Bose–Hubbard model on the stacked kagome lattice at filling 3/2

Each site of the infinite stacked kagome lattice (kagome layers directly above one another) holds any number of bosons, n = b†b. A site has 4 in-plane bonds and 2 interlayer bonds.
H = −Σ_in-plane K_ij − ¼ Σ_interlayer K_ij + Σ u_i, with K_ij = b_i†b_j + h.c. and u = 3n(n − 1).
Bound e, the lowest energy per site at mean density ⟨n⟩ = 3/2.

Bounds and percentage ranges are rounded outwards (lower ends down, upper ends up). Gaps and other percentages come from the printed numbers.

Anderson's bound writes H as a sum of overlapping cluster Hamiltonians h, each at least its lowest level. A chemical potential handles the density: replacing u by v = u − n shifts e by −1.5. Each h conserves N = Σ n, so small N can be diagonalized (levels at or near the minimum are rounded down, to certified floors). For the tail of large N, h is bounded by a sum of one-site floors, since ±K_ij ≤ n_i + n_j.
An in-plane bond has h = −K₁₂ + (2/9)(v₁ + v₂). On |2, 1⟩, |3, 0⟩ (symmetrized) it is [−4/3, −√3; −√3, 10/3]. For N = 0…4 the lowest levels are 0, −1.222, −1.886, −1.906, −1.284. For whole n the floor is (2/3)n² − (17/9)n ≥ n − 28/9 on each end, so h ≥ N − 56/9, which is at least −1.2223 from N = 5 on.
An interlayer bond has 1/4 times the h of an in-plane bond.
So e ≥ 1.5 + 2 × (−1.906) − 0.4765 ≥ −2.789.

For the star of bonds around a site, let h be 0.57u − 1.73n at the centre, plus the mean of 0.39u − 0.87n − 2K over its 4 in-plane neighbours, plus the mean of 0.04u − 0.07n − 0.25K over its 2 interlayer neighbours. For N = 0…14 the lowest levels are 0, −2.239, −3.275, −4.061, −4.674, −5.138, −5.471, −5.697, −5.851, −5.951, −6.001, −6.0037, −5.96, −5.87, −5.736, and none is below −5.558 from there to N = 22. For whole n the floor is 1.71n² − 5.69n ≥ 0.44n − 5.42 on the centre, 0.2925n² − 1.01n ≥ 0.44n − 1.73 on each of 4 tips and 0.06n² − 0.22n ≥ 0.44n − 1.8 on each of 2 tips, so h ≥ 0.44N − 15.94, which is at least −5.82 from N = 23 on. The stars add up to H with u replaced by u − 2.67n, so e ≥ 4.005 − 6.0037 ≥ −1.999.

Trial states bound e from above. The best Gutzwiller product of one-site states that was found has probabilities P(0), P(1), … ≈ 0.084, 0.440, 0.378, 0.090, 0.008, <0.001, … with |⟨b⟩| = 1.15. From its unrounded amplitudes, on-site energy 4.202 and hopping −5.909 give e ≤ −1.707. Products of clusters of 2 sites, holding 1/4 of the in-plane bonds, give −1.727. Those of 3 sites, holding 1/2 of the in-plane bonds, give −1.754.

In the table, a cluster's bonds first have equal weights within a class, each with its share of its ends. Then each u, n and bond gets its own weight. The chemical potential is optimized for every entry. Sectors up to the listed N (lower for a row's smaller clusters) are certified one by one, on symmetric states, which hold the lowest level by Perron–Frobenius. A star's rim is the bonds among its tips. Gaps from the reweighted bounds to −1.754 are relative to T = 5.92, the size of the hopping energy in the cluster product.
clusters | sites | N ≤ | states in the largest sector | e ≥ (equal) | e ≥ (reweighted) | gap | seconds
bonds | 2, 2 | 24 | 13 | −2.789 | −2.789 | 17% | 0.1
triangles + interlayer bonds | 3, 2 | 8 | 10 | −2.361 | −2.353 | 10% | 0.07
4-rings | 4 | 10 | 76 | −2.428 | −2.428 | 11% | 0.05
stars | 7 | 27 | 42972 | −2.005 | −1.998 | 4.1% | 38
stars with their rims | 7 | 27 | 92736 | −2.033 | −1.997 | 4.1% | 120

Once averaged over the lattice's symmetries, a state has the same ⟨n⟩, ⟨u⟩ and ⟨K⟩ throughout each class, and reweighting exploits that. The optimum of the equally weighted stars with their rims has these uncertified averages:
part | averages | its best share of the class's u or K
α: 1 site of degree 6 | ⟨n⟩ = 1.50, ⟨u⟩ = 4.09 | 0.54
β: 4 sites of degree 2 | ⟨n⟩ = 1.51, ⟨u⟩ = 4.03 | 0.42
γ: 2 sites of degree 1 | ⟨n⟩ = 1.43, ⟨u⟩ = 3.40 | 0.04
4 in-plane bonds α–β | ⟨K⟩ = 2.68 | 0.95
2 interlayer bonds α–γ | ⟨K⟩ = 2.50 | 1.00
2 in-plane bonds β–β | ⟨K⟩ = 2.77 | 0.05
After reweighting, ⟨u⟩ = 4.04 on sites, ⟨K⟩ = 2.70 on in-plane bonds and ⟨K⟩ = 2.58 on interlayer bonds. Leaving the weights of n, of u or of the bonds unoptimized gives −2.010, −2.023 or −2.028. With all weights free, also making equivalent sites agree on every P(n) up to n = 5 adds nothing visible. At the reweighted optimum (−1.997) the 7-site cluster has N = 10 and 11 with weights 0.50 and 0.50, and P(n) ≈ 0.074, 0.445, 0.394, 0.082, 0.005, <0.001, … on a site of degree 6, against 0.082, 0.441, 0.381, 0.088, 0.008, <0.001, … in the cluster product. Thus −1.997 ≤ e ≤ −1.754, and the Gutzwiller bound is too high by 0.79% to 4.9% of T.

With the hopping scaled by s, using reweighted triangles + interlayer bonds:
s | e ≥ | Gutzwiller e ≤ | its largest |⟨b⟩|
1/4 | 1.964 | 2.214 | 0.94
1/2 | 0.638 | 1.071 | 1.06
3/4 | −0.822 | −0.266 | 1.12
5/4 | −3.926 | −3.211 | 1.16
3/2 | −5.526 | −4.754 | 1.18
2 | −8.774 | −7.917 | 1.19
As e is concave in s, the true hopping energy at s = 1 is at least (−8.774 + 1.754)/1 = −7.02 and at most (−1.754 − 1.964)/0.75 < −4.957.